Certified correlations of the spin-(½, 1) XX chain with single-ion anisotropy and a field along z

Each cell n ∈ ℤ has spins aₙ and bₙ of lengths ½ and 1 (ħ = 1), and

H = Σₙ [aˣₙbˣₙ + aʸₙbʸₙ + bˣₙaˣₙ₊₁ + bʸₙaʸₙ₊₁ + 0.5 (bᶻₙ)² − 0.25 (aᶻₙ + bᶻₙ)].

Bound the mean of O = (bᶻₙ)², averaged over n, in every ground state, and then other correlations.

Bounds, including those on probabilities, are rounded outwards (lower ones down, upper ones up). Widths and probabilities come from the printed bounds.

The spectrum of O runs from 0 to 1. A matrix-product state of bond dimension χ = 48 has energy at most U = −0.979 per cell. A ground state of H is a trial state for H + tΣₙO, so if that operator's energy is at least L(t), then t⟨O⟩ ≥ L(t) − U.

For t = 1, that operator is the sum of the translates of

K = 0.5 (aˣ₁bˣ₁ + aʸ₁bʸ₁) + 0.5 (aˣ₂bˣ₂ + aʸ₂bʸ₂) + bˣ₁aˣ₂ + bʸ₁aʸ₂ + 1.25 (bᶻ₁)² + 0.25 (bᶻ₂)² − 0.125 aᶻ₁ − 0.125 aᶻ₂ − 0.125 bᶻ₁ − 0.125 bᶻ₂.

The lowest sectors of K begin at −0.506 for total Sᶻ = −1, −0.7701 for 0 and −0.756 for 1. So ⟨O⟩ ≥ (−0.771 + 0.979)/1 ≥ 0.208.

For t = −0.5, take

K = 0.2 (aˣ₁bˣ₁ + aʸ₁bʸ₁) + 0.8 (aˣ₂bˣ₂ + aʸ₂bʸ₂) + bˣ₁aˣ₂ + bʸ₁aʸ₂ − 0.25 aᶻ₂ − 0.15 bᶻ₁ − 0.1 bᶻ₂.

The lowest sectors of K begin at −1.246 for total Sᶻ = 0, −1.2503 for 1 and −1.101 for 2. So ⟨O⟩ ≤ (−1.251 + 0.979)/(−0.5) ≤ 0.544.

Averaged over translations, any state's density matrix on the consecutive sites b₁, a₂, b₂, a₃, b₃, a₄, b₄ (written b₁…b₄) has equal marginals on its first and last five spins. Minimizing the energy over all such matrices, at round values of t picked with hindsight from the optimization below, gives:

t | L(t) | ⟨O⟩
−1 | −1.498 | ≤ 0.519
−0.5 | −1.210 | ≤ 0.462
−0.2 | −1.0767 | ≤ 0.489
0.2 | −0.9338 | ≥ 0.226
0.5 | −0.845 | ≥ 0.268
1 | −0.724 | ≥ 0.255

With t optimized for each side, and shown rounded, the interval closes as follows. Each row rests on separate certificates, which are not printed. Widths are fractions of the operator's spectral range.

best cluster tried of each length, by L(0) | L(0) | best t (lower, upper) | ⟨O⟩ | width | time
b₁a₂b₂ | −1.107 | 1.74, −0.836 | 0.146 to 0.552 | 41% | 0.09 s
a₁…b₂ | −1.043 | 1.05, −0.574 | 0.209 to 0.534 | 33% | 0.1 s
b₁…b₃ | −1.016 | 0.68, −0.579 | 0.243 to 0.496 | 25% | 0.2 s
a₁…b₃ | −1.015 | 0.71, −0.535 | 0.249 to 0.478 | 23% | 0.5 s
b₁…b₄ | −1.002 | 0.54, −0.406 | 0.268 to 0.460 | 19% | 4 s

Without any U, b₁…b₄ allows 0 to 1; with U = −0.807 (χ = 1), 0.126 to 0.689; with U = −0.962 (χ = 2), 0.242 to 0.496; with U = −0.97619 (χ = 4), 0.263 to 0.466.

The same method bounds other means. The last two columns, from the density matrix that gives L(0) and from the trial state, are uncertified.

operator | spectral range | proved on b₁…b₄ | width | at L(0) | trial state
aˣₙbˣₙ + aʸₙbʸₙ | 1.414 | −0.630 to −0.482 | 10% | −0.570 | −0.558
(bᶻₙ)² | 1 | 0.268 to 0.460 | 19% | 0.356 | 0.368
aᶻₙ | 1 | −0.057 to 0.146 | 20% | 0.040 | 0.050
bᶻₙ | 2 | −0.015 to 0.304 | 16% | 0.113 | 0.141
aᶻₙbᶻₙ | 1 | −0.148 to −0.042 | 11% | −0.100 | −0.093
aᶻₙaᶻₙ₊₁ | 0.5 | −0.041 to 0.031 | 14% | −0.006 | −0.003
aˣₙaˣₙ₊₁ + aʸₙaʸₙ₊₁ | 1 | 0.180 to 0.270 | 9.0% | 0.230 | 0.218
bᶻₙbᶻₙ₊₁ | 2 | −0.100 to 0.062 | 8.1% | −0.035 | −0.015
bˣₙbˣₙ₊₁ + bʸₙbʸₙ₊₁ | 2.828 | 0.703 to 1.037 | 12% | 0.903 | 0.851

These averages over n have consequences. The spin bₙ has z component 0 with mean probability 54.0 to 73.2%. The signs of ⟨aᶻₙ⟩, ⟨bᶻₙ⟩, ⟨aᶻₙaᶻₙ₊₁⟩ and ⟨bᶻₙbᶻₙ₊₁⟩ stay open.